Temple and Lehmann bounds for a soft-core van der Waals well in the s wave

In the continuum in three dimensions, H = −∇² + V(r) (ħ = 1, mass ½), with V(r) = −50/(1 + r⁶). Bound the lowest level E with ℓ = 0, using N-term polynomials in r times r e^(−3r) or in r² times r e^(−2.5r²) as reduced radial functions. Errors are relative to the binding energy.

Bounds are rounded outwards (lower ones down, upper ones up), and Temple's parameter ρ is rounded down. Errors and the gap come from the printed numbers.

Temple's bound, E ≥ ⟨H⟩ − σ²/(ρ − ⟨H⟩) with σ² = ⟨H²⟩ − ⟨H⟩², follows from (H − E)(H − ρ) ≥ 0. It needs a ρ above ⟨H⟩ and no higher than the rest of this sector's spectrum. Interval arithmetic shows V ≥ −0.05 − 66.080564 sech²(0.92r). That Pöschl–Teller potential, a constant plus α²s(s − 1)/sinh²(αr) − α²b(b + 1) sech²(αr) with α = 0.92, s = 1 and b = 8.35, adds −α²(b − s − 2n)² to that constant for n nodes. It therefore has its second level at −0.05 − (0.92·5.35)² ≈ −24.28, so take ρ = −25. For reference, node counting gives −39.4184409 < E < −39.4184408. The tables give the N-term Ritz upper bound, that state's variance and Temple bound, and Lehmann's lower bound. Brackets give errors from the middle of the node count's interval.

For u = r e^(−3r), Hu/u = 6/r − 9 − 50/(1 + r⁶). ⟨1/r⟩ = 3 and ⟨1/(1 + r⁶)⟩ ≈ 0.907292, so ⟨H⟩ ≈ −36.3646. The square is 36/r² − 108/r + 81 − 600/(r(1 + r⁶)) + 900/(1 + r⁶) + 2500/(1 + r⁶)², so ⟨H²⟩ ≈ 648.00 − 324.00 + 81.00 − 1740.45 + 816.56 + 2148.12 ≈ 1629.23 and σ² ≈ 306.85. Temple subtracts 306.85/11.365 ≈ 27.00.
With u normalized and ru added, the matrices of 1, H and H² are S ≈ [[1, 0.5], [0.5, 0.333333]], H ≈ [[−36.3646, −18.7801], [−18.7801, −10.4535]] and G ≈ [[1629.23, 681.731], [681.731, 406.258]]. From the unrounded entries, Ritz's equation is λ² + 45.5389λ + 329.332 ≈ 0. Lehmann's bound, the best Temple bound in the span, is the root below ρ of det(G − ρH − λ(H − ρS)), here λ² − 33.1106λ − 3865.66 ≈ 0.
N | Ritz | its σ² | its Temple bound | Lehmann
1 | −36.36 (7.8%) | 307 | −63.4 (61%) | −63.4 (61%)
2 | −36.5 (7.4%) | 226 | −56.2 (43%) | −47.8 (21%)
3 | −38.77 (1.6%) | 39.5 | −41.7 (5.8%) | −41.2 (4.5%)
4 | −39.05 (0.93%) | 90.1 | −45.5 (15%) | −41.1 (4.3%)
6 | −39.31 (0.28%) | 7.35 | −39.83 (1.0%) | −39.80 (0.97%)
8 | −39.369 (0.13%) | 21.3 | −40.9 (3.8%) | −39.70 (0.71%)
At N = 8 (2.0 s), the Ritz state's innermost 1% of probability carries 78% of σ², and its outermost 1% carries 4%.

For u = r e^(−2.5r²), Hu/u = 15 − 25r² − 50/(1 + r⁶). ⟨r²⟩ = 0.3 and ⟨1/(1 + r⁶)⟩ ≈ 0.93619738, so ⟨H⟩ ≈ −39.309869. The square is 225 − 750r² + 625r⁴ − 1500/(1 + r⁶) + 2500r²/(1 + r⁶) + 2500/(1 + r⁶)², so ⟨H²⟩ ≈ 225.0000 − 225.0000 + 93.7500 − 1404.2961 + 633.8785 + 2226.7108 ≈ 1550.0432 and σ² ≈ 4.7774. Temple subtracts 4.7774/14.310 ≈ 0.3339.
Adding r²u gives S ≈ [[1, 0.3], [0.3, 0.15]], H ≈ [[−39.3099, −11.9276], [−11.9276, −4.65013]] and G ≈ [[1550.04, 473.269], [473.269, 162.659]]. From the unrounded entries, Ritz's equation is λ² + 56.50111λ + 675.4834 ≈ 0. Lehmann's is λ² + 55.87900λ + 643.6564 ≈ 0.
N | Ritz | its σ² | its Temple bound | Lehmann
1 | −39.309 (0.28%) | 4.78 | −39.65 (0.59%) | −39.65 (0.59%)
2 | −39.323 (0.24%) | 4.61 | −39.65 (0.59%) | −39.65 (0.59%)
3 | −39.392 (0.067%) | 1.68 | −39.509 (0.23%) | −39.509 (0.23%)
4 | −39.4165 (0.0049%) | 0.206 | −39.431 (0.032%) | −39.431 (0.032%)
6 | −39.41745 (0.0025%) | 0.124 | −39.4261 (0.019%) | −39.4258 (0.019%)
8 | −39.418379 (0.00016%) | 0.00972 | −39.41906 (0.0016%) | −39.41901 (0.0014%)
At N = 8 (1.5 s), the Ritz state's innermost 1% of probability carries under 1% of σ², and its outermost 1% carries 63%. The node count's ρ = −17.4 would take Lehmann's bound to −39.41879 (0.00089%).

With ρ = −25, the tables give at best −39.41901 ≤ E ≤ −39.418379, a gap of 0.0016%.